Ground-state bootstrap of a loop of three Josephson junctions

Superconducting islands 1 and 2 and the ground, 0, are joined by the junctions 1–0, 1–2 and 2–0 (area 2). A junction of the default area, 1, has capacitance C and Josephson energy 1, in units of e²/2C. A further capacitance 2C joins 1–0. H = 4nᵀc⁻¹n + V, where c is the capacitance matrix in units of C, nⱼ = −i ∂/∂φⱼ counts Cooper pairs, with no cut-off, and
  V = −cos φ₁ − 2 cos φ₂ − cos(φ₁ − φ₂).
Bound the ground energy E₀ on both sides.

Bounds, including derived ones, are rounded outwards (lower ones down, upper ones up). Gaps and growth factors come from the printed numbers.

Here c = [4, −1; −1, 3], so the charging energy is (12n₁² + 8n₁n₂ + 16n₂²)/11. The ground state is invariant under (φ₁, φ₂) → (−φ₁, −φ₂). For an angle θ, write i[H, θ] = 2κm with [θ, m] = i, and V′ = i[m, V]. The stationarity of m sin tθ is the recursion 2κt⟨m cos tθ m⟩ = ⟨V′ sin tθ⟩ − ½κt³⟨cos tθ⟩. For instance, at t = 1:
  θ = φ₁: κ = 12/11, m = (3n₁ + n₂)/3, V′ = (3 sin φ₁ + 2 sin φ₂ + 2 sin(φ₁ − φ₂))/3
    ⟨m cos θ m⟩ = (33 − 36⟨cos φ₁⟩ + 22⟨cos φ₂⟩ − 33⟨cos 2φ₁⟩ − 22⟨cos(φ₁ + φ₂)⟩ + 22⟨cos(φ₁ − φ₂)⟩ − 22⟨cos(2φ₁ − φ₂)⟩)/144
  θ = φ₁ − φ₂: κ = 20/11, m = 0.4n₁ − 0.6n₂, V′ = 0.4 sin φ₁ − 1.2 sin φ₂ + sin(φ₁ − φ₂)
    ⟨m cos θ m⟩ = (55 + 66⟨cos φ₁⟩ + 22⟨cos φ₂⟩ − 100⟨cos(φ₁ − φ₂)⟩ − 22⟨cos(2φ₁ − φ₂)⟩ − 66⟨cos(φ₁ − 2φ₂)⟩ − 55⟨cos(2φ₁ − 2φ₂)⟩)/400
  θ = φ₂: κ = 16/11, m = 0.25n₁ + n₂, V′ = 0.25 sin φ₁ + 2 sin φ₂ − 0.75 sin(φ₁ − φ₂)
    ⟨m cos θ m⟩ = (88 + 33⟨cos φ₁⟩ − 64⟨cos φ₂⟩ − 11⟨cos(φ₁ + φ₂)⟩ + 11⟨cos(φ₁ − φ₂)⟩ − 88⟨cos 2φ₂⟩ − 33⟨cos(φ₁ − 2φ₂)⟩)/256

For a real periodic F, H is the local energy ε = (H exp F)/exp F plus a positive form in the operators ∂ⱼ − ∂ⱼF. Take
  F = 0.6 cos φ₁ + 0.6 cos φ₂ + 0.3 cos(φ₁ − φ₂)
  ∂₁F = −0.6 sin φ₁ − 0.3 sin(φ₁ − φ₂)
  ∂₂F = −0.6 sin φ₂ + 0.3 sin(φ₁ − φ₂)
  ε = (−297 − 298 cos φ₁ − 692 cos φ₂ + 108 cos 2φ₁ + 72 cos(φ₁ + φ₂) − 322 cos(φ₁ − φ₂) + 144 cos 2φ₂ + 72 cos(2φ₁ − φ₂) + 108 cos(φ₁ − 2φ₂) + 45 cos(2φ₁ − 2φ₂))/550
A sum of squares proves ε ≥ −2.15, so E₀ ≥ −2.15. With more harmonics,
  F = 0.69 cos φ₁ + 0.82 cos φ₂ − 0.04 cos 2φ₁ + 0.31 cos(φ₁ − φ₂) − 0.04 cos 2φ₂ − 0.01 cos(φ₁ − 2φ₂)
  ε = (−46447 − 25652 cos φ₁ − 47212 cos φ₂ + 4683 cos 2φ₁ + 13796 cos(φ₁ + φ₂) − 34168 cos(φ₁ − φ₂) + 14234 cos 2φ₂ − 3312 cos 3φ₁ − 1312 cos(2φ₁ + φ₂) + 9868 cos(2φ₁ − φ₂) − 1120 cos(φ₁ + 2φ₂) + 13356 cos(φ₁ − 2φ₂) − 5248 cos 3φ₂ + 192 cos 4φ₁ − 992 cos(3φ₁ − φ₂) + 128 cos(2φ₁ + 2φ₂) + 4539 cos(2φ₁ − 2φ₂) − 2636 cos(φ₁ − 3φ₂) + 256 cos 4φ₂ + 16 cos(3φ₁ − 2φ₂) − 496 cos(2φ₁ − 3φ₂) + 112 cos(φ₁ − 4φ₂) + 15 cos(2φ₁ − 4φ₂))/55000
Now ε ≥ −1.98, so E₀ ≥ −1.98.

At level L, an operator O combines products of up to L of V's exponentials, and of up to L − 1 with one nⱼ. Every state has ⟨O†O⟩ ≥ 0, and the ground state is stationary and has ⟨O†[H, O]⟩ ≥ 0 too. The least and greatest ⟨H⟩ that they allow bound E₀, by exactly checked semidefinite duals. The gap is from the lower bound to the best trial energy, relative to the energy gained from V, −E₀ ≈ 1.83.

L | operators | lower, from ⟨O†O⟩ alone | lower | upper | gap | seconds
1 | 9 | −2.10 | −2.03 | none | 0.11 | 0.08
2 | 33 | −1.861 | −1.8387 | −1.24 | 0.0026 | 0.4
3 | 75 | −1.8390 | −1.833968 | −1.735 | 1.4×10⁻⁵ | 4

Trial states give E₀ ≤ −1.72 (a product state) and E₀ ≤ −1.833942 (all |nⱼ| ≤ 15). With constraints left out at level 2:

restriction | lower | distance from the best trial energy grows by
no exponential multiplies an nⱼ | −1.893 | ×12
⟨O†[H, O]⟩ ≥ 0 only at level 1, stationarity kept | −1.860 | ×5.5
no new operator uses φ₁ | −1.853 | ×4.0
no new operator uses φ₁ − φ₂ | −1.846 | ×2.5
no new operator uses φ₂ | −1.861 | ×5.7

The constraints bound other means too. The last two columns are uncertified.

mean of | certified at level 2, with ⟨H⟩ ≤ the trial energy | an optimum of ⟨O†O⟩ ≥ 0 at level 1 | product state
cos φ₁ | [0.691, 0.715] | 0.71 | 0.71
cos(φ₁ − φ₂) | [0.626, 0.650] | 0.65 | 0.52
cos φ₂ | [0.718, 0.734] | 0.73 | 0.73
n₁² | [0.373, 0.415] | 0.30 | 0.35
n₁n₂ | [−0.144, −0.126] | −0.099 | 0 within 10⁻⁴
n₂² | [0.418, 0.449] | 0.33 | 0.40

O = −sin φ₁ − 0.2 sin φ₂ − 0.2 sin(φ₁ − φ₂) has zero mean, ⟨O[H, O]⟩ ≤ 0.952 and ⟨O²⟩ ≥ 0.514, so E₁ − E₀ ≤ 1.853 (diagonalization gives 1.622). With a flux phase of π/2 on junction 1–2 instead, level 2 and a trial state put E₀ in [−1.5313, −1.5280], higher by at least 0.302. With a flux phase of π on junction 1–2 instead, level 2 and a trial state put E₀ in [−1.02753, −1.02652], higher by at least 0.806. Second-order perturbation theory gives −2.108, which is provably too low. The harmonic approximation min V + ½Σω, with min V ≈ −4 and ω ≈ 1.91, 2.83, gives −1.63, which is provably too high.